A quantum Hall bilayer at total filling 1 of the n = 1 Landau level, with Yukawa repulsion

Spin-polarized electrons, half in each of two infinite planes, are confined to the n = 1 Landau level, at total filling ν = 1, with no tunnelling. Lengths are in magnetic lengths ℓ, and energies in e²/ℓ. The pair potential is v(r) = exp(−0.5r)/r, with transform v̂(k) = 2π/√(k² + 0.25). The level's form factor is F = 1 − (1/2)x, with x = k². Between the layers it is v_o = v(√(r² + d²)), for separations d = 0.5, 1.5 and 3. We bound ε, the least interaction energy per particle less the uniform mean field, in this projected model.

Bounds are rounded outwards: lower ones and their terms down, and upper ones (the trial states' energies) up. Gaps and percentages come from the printed numbers.

A particle has on average aₘ ≥ 0 partners of relative angular momentum m in its own layer, and bₘ ≥ 0 in the other. The guiding centres Rⱼ have three nonnegative structure factors s = ⟨|Σⱼσⱼ exp(ik·Rⱼ)|²⟩/N, averaged over angles. In s₊, σ = 1 and the mean density's peak is removed; in s₋, σ = ±1 by layer; and in sₓ, σ flips the layer. With [f] = ∫s f exp(−x/2) dx, x = k² and Laguerre's Lₘ(x),

aₘ = 1 − 2(−1)ᵐ + ([Lₘ]₊ + [Lₘ]₋)/2, bₘ = 1 + ([Lₘ]₊ − [Lₘ]₋)/2, [Lₘ]ₓ = (−1)ᵐ(2 − bₘ).

The last relation holds because swapping a pair's labels is, by the statistics, swapping its positions. Likewise aₘ = 0 for even m. With U_± = F²(v̂ ± v̂_o)/(8π), ε = ε₀ + ([U₊]₊ + [U₋]₋)/2, where ε₀ = −½∫(U₊ + U₋) exp(−x/2) dx = −0.31214, rounded down. Since s ≥ 0, any W ≤ U has [W] ≤ [U], and any Y ≥ 0 has [Y] ≥ 0. A certificate is a W whose moment the constraints bound from below. Interval arithmetic proves each inequality for all x > 0.

d = 0.5.
W₊ = 0.0345L₀ + 0.0345L₂ + 0.0025L₃ = 0.0715 − 0.0765x + 0.042x²/2 − 0.0025x³/6 ≤ U₊
W₋ = W₊ ≤ U₋

x | 0.5 | 1 | 2.4 | 4 | 7 | 10.7 | 15
U₊ | 0.2677 | 0.0879 | 0.0089 | 0.1645 | 0.7313 | 1.703 | 3.089
W₊ | 0.0384 | 0.0156 | 0.0031 | 0.0748 | 0.4221 | 1.147 | 2.243
U₋ | 0.0571 | 0.0239 | 0.0034 | 0.0780 | 0.4293 | 1.156 | 2.321

So [W₊]₊ + [W₋]₋ = 0.266 − 0.143ν + 0.005a₃, and ε ≥ −0.31214 + 0.06150 = −0.25064.

d = 1.5.
W₊ = 0.0465L₀ + 0.0455L₂ + 0.005L₃ = 0.097 − 0.106x + 0.0605x²/2 − 0.005x³/6 ≤ U₊
W₋ = W₊ ≤ U₋

x | 0.5 | 1 | 2.2 | 4 | 7 | 10.2 | 15
U₊ | 0.2067 | 0.0664 | 0.0017 | 0.1268 | 0.5905 | 1.310 | 2.713
W₊ | 0.0515 | 0.0204 | 0.0013 | 0.1037 | 0.5514 | 1.279 | 2.501
U₋ | 0.1181 | 0.0455 | 0.0014 | 0.1158 | 0.5701 | 1.290 | 2.697

So [W₊]₊ + [W₋]₋ = 0.348 − 0.194ν + 0.01a₃, and ε ≥ −0.31214 + 0.07700 = −0.23514.

d = 3.
W₊ = 0.0475L₀ + 0.0465L₂ + 0.0055L₃ = 0.0995 − 0.1095x + 0.063x²/2 − 0.0055x³/6 ≤ U₊
W₋ = W₊ ≤ U₋

x | 0.5 | 1 | 2.2 | 3 | 4 | 7 | 10.1 | 10.2
U₊ | 0.1745 | 0.0579 | 0.0016 | 0.0348 | 0.1215 | 0.5805 | 1.275 | 1.300
W₊ | 0.0525 | 0.0206 | 0.0013 | 0.0298 | 0.1068 | 0.5621 | 1.262 | 1.287
U₋ | 0.1503 | 0.0539 | 0.0016 | 0.0345 | 0.1210 | 0.5801 | 1.275 | 1.300

So [W₊]₊ + [W₋]₋ = 0.354 − 0.199ν + 0.011a₃, and ε ≥ −0.31214 + 0.07750 = −0.23464.

Upper bounds come from Hartree–Fock states. In a coherent one every electron is in the layers' even superposition, and in a staggered one each layer has its own shifted copy of the pattern.

State | d = 0.5 | d = 1.5 | d = 3
coherent uniform occupation | −0.2350 | −0.1872 | −0.1667
staggered stripes | −0.2101 (period 7.7) | −0.2033 (period 5.1) | −0.2029 (period 5)
staggered triangular Wigner crystal | −0.1985 | −0.1965 | −0.1961
staggered square Wigner crystal | −0.2001 | −0.1983 | −0.1979
staggered square crystal of 2-particle bubbles | −0.2055 | −0.2042 | −0.2039

Optimized lower bounds follow, first from the pair constraints up to a given m, and last with one group of them left out.

Constraints | d = 0.5 | d = 1.5 | d = 3 | Time
s ≥ 0 alone | −0.3122 | −0.3122 | −0.3122 | –
m ≤ 1 | −0.3122 | −0.3122 | −0.3122 | 0.07 s
m ≤ 3 | −0.2499 | −0.2344 | −0.2337 | 0.1 s
m ≤ 5 | −0.2496 | −0.2342 | −0.2336 | 0.2 s
m ≤ 7 | −0.2480 | −0.2339 | −0.2336 | 0.3 s
m ≤ 11 | −0.2477 | −0.2336 | −0.2331 | 0.4 s
m ≤ 15 | −0.2477 | −0.2333 | −0.2327 | 0.5 s
m ≤ 19 | −0.2477 | −0.2333 | −0.2327 | 0.9 s
m ≤ 19 without the statistics' zeros | −0.2485 | −0.2340 | −0.2335 | –
m ≤ 18 without aₘ ≥ 0 | −0.2477 | −0.2340 | −0.2336 | –
m ≤ 19 without bₘ ≥ 0 | −0.2479 | −0.2334 | −0.2327 | –
m ≤ 19 without sₓ ≥ 0 | −0.2486 | −0.2333 | −0.2327 | –

With gaps relative to the best trial energy:
At d = 0.5, −0.2477 ≤ ε ≤ −0.2350 (5.4%).
At d = 1.5, −0.2333 ≤ ε ≤ −0.2042 (14%), so the coherent uniform state (Halperin's 111) isn't the ground state.
At d = 3, −0.2327 ≤ ε ≤ −0.2039 (14%), so the coherent uniform state (Halperin's 111) isn't the ground state.

The first amplitudes at the relaxations' optima are uncertified, and 0 means under 0.0005.

m | 0 | 1 | 2 | 3 | 4 | 5 | 6 | 7
pseudopotential Vₘ in a layer | 0.314 | 0.150 | 0.206 | 0.0908 | 0.0558 | 0.0381 | 0.0276 | 0.0207
d = 0.5, Vₘ across | 0.214 | 0.132 | 0.124 | 0.0785 | 0.0519 | 0.0363 | 0.0266 | 0.0201
d = 0.5, aₘ | 0 | 1.68 | 0 | 0.13 | 0 | 3.29 | 0 | 3.74
d = 0.5, bₘ | 0.04 | 2.28 | 0 | 3.75 | 0.22 | 0.57 | 0 | 0.35
d = 1.5, Vₘ across | 0.105 | 0.0773 | 0.0615 | 0.0467 | 0.0351 | 0.0267 | 0.0206 | 0.0162
d = 1.5, aₘ | 0 | 1.49 | 0 | 0 | 0 | 5.06 | 0 | 1.70
d = 1.5, bₘ | 0.62 | 1.75 | 0 | 2.70 | 0.82 | 0 | 0 | 1.95
d = 3, Vₘ across | 0.0384 | 0.0309 | 0.0251 | 0.0204 | 0.0167 | 0.0136 | 0.0112 | 0.00928
d = 3, aₘ | 0 | 1.49 | 0 | 0 | 0 | 5.08 | 0 | 1.71
d = 3, bₘ | 0.96 | 1.35 | 0 | 1.84 | 1.73 | 0 | 0 | 1.56